³⁶Cl in the d5/2–s1/2–d3/2 shell model with a surface delta force, spin 0

³⁶Cl is modelled as nine protons and eleven neutrons outside an inert ¹⁶O core, in the finite basis of the orbits 0d5/2, 1s1/2 and 0d3/2 at ε = 0, 0.9 and 5.1 MeV. They interact only through the surface delta force −4πA δ(Ω₁₂), with all radial integrals set to 1 and A = 1 MeV. Bound E, the lowest of the 25 levels with spin I = 0.

After allowing for any numerical error, bounds are rounded outwards (lower ones down, upper ones up). Gaps come from the printed numbers, and each set of other percentages is rounded to sum to 100%, counting any unlisted rest.

Diagonal elements of the interaction V, in MeV:
d5/2–d5/2, J = 0…5: −3.00, −1.63, −0.69, −0.91, −0.29, −1.43
d5/2–s1/2, J = 2, 3: −0.80, −2.00 (T = 0) and −1.20, 0 (T = 1)
d5/2–d3/2, J = 1…4: −3.60, −1.43, −0.74, −1.43 (T = 0) and 0, −0.34, 0, −1.14 (T = 1)
s1/2–s1/2, J = 0, 1: −1.00, −1.00
s1/2–d3/2, J = 1, 2: −2.00, −1.20 (T = 0) and 0, −0.80 (T = 1)
d3/2–d3/2, J = 0…3: −2.00, −1.20, −0.40, −1.20
Between J = 0 pairs in d5/2, s1/2, d3/2, V ≈ [−3.00, −1.73, −2.45; −1.73, −1.00, −1.41; −2.45, −1.41, −2.00].

Average over all determinants of protons (d5/2)⁶ (s1/2)² (d3/2)¹, neutrons (d5/2)⁶ (s1/2)² (d3/2)³. Pair counts times means of the unrounded V, isospin 0 then 1, are 21·(−1.2857) + 45·(−0.6000) for d5/2–d5/2, 12·(−1.5000) + 36·(−0.5000) for d5/2–s1/2, 12·(−1.5000) + 36·(−0.5000) for d5/2–d3/2, 3·(−1.0000) + 3·(−1.0000) for s1/2–s1/2, 4·(−1.5000) + 12·(−0.5000) for s1/2–d3/2 and 1.875·(−1.2000) + 4.125·(−0.6667) for d3/2–d3/2. With Σε = 24, this centroid, taken without regard to spin, is −125.00.

H is the sum over 190 pairs of V + (ε₁ + ε₂)/19, whose lowest eigenvalues, with their (J, T), are at least −5.815 (0, 1), −5.809 (1, 0), −3.359 (3, 0), −3.259 (2, 1), −3.199 (2, 0), −3.094 (1, 0), −1.429 (5, 0), −1.223 (4, 1) and −1.161 (4, 0). So E ≥ 190·(−5.815) ≥ −1104.85. By Yang's bound one pair state holds at most 20·6/(2·24) = 5/2 pairs, so filling the multiplets gives E ≥ (15/2)·(−5.815) + (15/2)·(−5.809) + (35/2)·(−3.359) + (75/2)·(−3.259) + (25/2)·(−3.199) + (15/2)·(−3.094) + (55/2)·(−1.429) + (135/2)·(−1.223) + 5·(−1.161) ≥ −459.03.

Minimizing ⟨H⟩ over two-body density matrices that obey necessary conditions gives a lower bound. Coupled to good angular momentum, the matrix has 63 entries, with ⟨I²⟩ = 0 and ⟨T²⟩ ≥ 2. D, Q and G require ⟨O†O⟩ ≥ 0 for O = aa, a†a† and a†a, and T1 and T2 require ⟨O†O + OO†⟩ ≥ 0 for a†a†a† and a†a†a, in blocks labelled by the rank and isospin of O. Where a row's optimum clearly violates a block not yet imposed, one is named. The last row gives up isospin averaging, to fix exactly Z = 9 valence protons.
conditions | blocks, largest size | E ≥ | gap | violated eigenvalue | time
D | 10, 5 | −719.12 | 9895% | G(1, 0): −22 | 30 ms
DQ | 20, 5 | −136.97 | 193% | G(1, 0): −0.20 | 50 ms
DG | 22, 8 | −137.85 | 207% | Q(2, 0): −0.20 | 0.1 s
DQG | 32, 8 | −132.42 | 117% | T2(5/2, 1/2): −0.038 | 0.1 s
+T1 | 45, 22 | −132.42 | 117% | T2(5/2, 1/2): −0.038 | 0.3 s
+T2 | 60, 66 | −131.63 | 104% | – | 1 s
+sharp Z | 64, 130 | −128.80 | 56% | – | 20 s
From above, diagonalization (394 states, 0.4 s) gives −125.42. So −128.80 ≤ E ≤ −125.42 MeV, with the lower bound from the +sharp Z row, whose own certificate isn't printed. Gaps to that upper bound are shares of 6.00 MeV, the depth of V's lowest eigenvalue.

In the trial state, the DQG certificate's squares make up its gap of 7.00 MeV (T² 85%, Q 9%, G 6%). Of its 12 G blocks, these matter most. Listed, from unrounded values, are the lowest eigenvalue at the DQ optimum, the MeV lost if the block is dropped, its squares' value in the trial state, and the main transitions in its leading square (where that is well determined).
block | eigenvalue | loss | value | transitions
(1, 0) | −0.20 | 1.9 | 0.19 | –
(2, 0) | −0.19 | 0.25 | 0.18 | 51% d3/2→d5/2, 31% d3/2→s1/2, 9% s1/2→d3/2
(3, 0) | −0.18 | 0.19 | 0.03 | 45% d3/2→d3/2, 41% d5/2→d5/2, 13% d3/2→d5/2

The orbits' occupations (uncertified), and the number of pairs in the fullest J = 0 isotriplet:
optimum | d5/2 | s1/2 | d3/2 | pairs
DQ | 11.38 | 3.62 | 5.00 | 5.12
DQG | 11.35 | 3.61 | 5.04 | 3.39
+T1 | 11.35 | 3.61 | 5.04 | 3.39
+T2 | 11.42 | 3.63 | 4.96 | 3.21
diagonalization | 11.76 | 3.89 | 4.35 | 3.11

The lowest level of each of these spins, with the same H, has these two lower bounds and upper bound:
I | DQG | +T2, proton number fixed exactly | E ≤
0 | −132.42 | −128.80 | −125.42
1 | −132.09 | −129.17 | −126.92
2 | −131.26 | −128.68 | −127.58
3 | −129.97 | −127.51 | −126.22
4 | −128.14 | −125.79 | −123.38
5 | −125.76 | −123.55 | −120.67
6 | −122.83 | −120.58 | −120.49
These figures can't order I = 0 or 1 against I = 2. Above the I = 2 level, I = 3 lies at 0.07 to 2.46, I = 4 lies at 1.79 to 5.30 and I = 5 lies at 4.03 to 8.01 MeV, and I = 6 lies above it too.